Gap of an XYZ ferromagnet at its factorizing field on the pyrochlore lattice

Spins ½ sit on the pyrochlore lattice (each site has 6 neighbours). H sums a term h over the bonds: P + 2Q, where P projects on 3|↑↑⟩ − 5|↓↓⟩ and Q on the singlet. Bound the least nonzero level Δ in the limit of large tori.

All bounds are rounded outwards (lower ones down, upper ones up). The percentage width comes from the printed bounds.

In Pauli matrices, h = 3/4 − (49/68)XX′ − (19/68)YY′ − (1/4)ZZ′ − (2/17)(Z + Z′). The two uniform products of |↑⟩ ± (√15/5)|↓⟩ have zero energy, and overlap by 1/4 per site.

Upper bounds. Call one ground state's spin 0 and the orthogonal spin 1. Then h gives 01 the energy 49/34 and 11 the energy 2/17, with amplitude −19/34 for 01 ↔ 10 and −√15/17 for 01 ↔ 11. Waves of a few flips become orthogonal to both ground states on large tori. One flip spread evenly over all sites costs 6 × 15/17 = 90/17. The normalized uniform waves of one flip and two on bonds have the matrix [[90/17,−6√5/17], [−6√5/17,209/17]], whose lowest level gives Δ ≤ 5.21. Bloch waves of all configurations within 1, 2 moves of one flip (16, 96 per cell, 0.08 s) give 5.21, 5.20, and 98.5% of the best one's weight is on single flips. Allowing up to 4 moves gains nothing in the first 3 digits.

Lower bounds come from H² ≥ γH. In H², products of disjoint bonds are ≥ 0, and adjacent ones obey {h,h′} ≥ −c(h + h′), with c set by the worse parity sector of three spins:
on ↓↑↑, ↑↓↑, ↑↑↓, ↓↓↓: h + h′ = [[43,−34,0,−15], [−34,68,−34,0], [0,−34,43,−15], [−15,0,−15,50]]/34, {h,h′} = [[612,−1462,1381,−885], [−1462,2312,−1462,1020], [1381,−1462,612,−885], [−885,1020,−885,1250]]/1156, c = 0.5260 ≤ 0.526
Also h ≤ h² ≤ 2h. So each bond is left with γ = 1 − 10 × 0.526 ≈ −4.3, which proves nothing.

Knabe's argument squares the star of bonds at each site, which counts each adjacent pair once and each h² twice. The star of 6 has gap ≥ 1.152. Then each bond is left with γ = 1.152 + 1.152 − 2, and Δ ≥ 0.304.
The triangles of bonds have gap 26/17. Square each instead, correct the count of h², and pay c for the adjacent pairs left over. Then each bond is left with γ = 2 × 26/17 − 2 − 6 × 0.526 ≈ −2.1, which proves nothing.

A semidefinite program instead splits H² − γH, sharing out its nearby products and each P and Q among clusters so that every cluster's operator is ≥ 0:
clusters added | shapes so far | unknown weights | Δ ≥ | seconds
three connected sites | 2 | 4 | 0.965 | 0.03
a site with its neighbours and all their mutual bonds | 3 | 15 | 2.87 | 0.2
loops of 3 and 6 sites | 4 | 20 | 3.11 | 0.3
all connected sets of 4 | 8 | 46 | 3.12 | 0.4
all connected sets of 5 | 18 | 164 | 4.29 | 1
two loops with a common bond, up to 7 sites | 19 | 190 | 4.90 | 1
Without the products of disjoint bonds, the last row would give 2.35.

So 4.90 ≤ Δ ≤ 5.20, a width of 5.8% of the upper bound.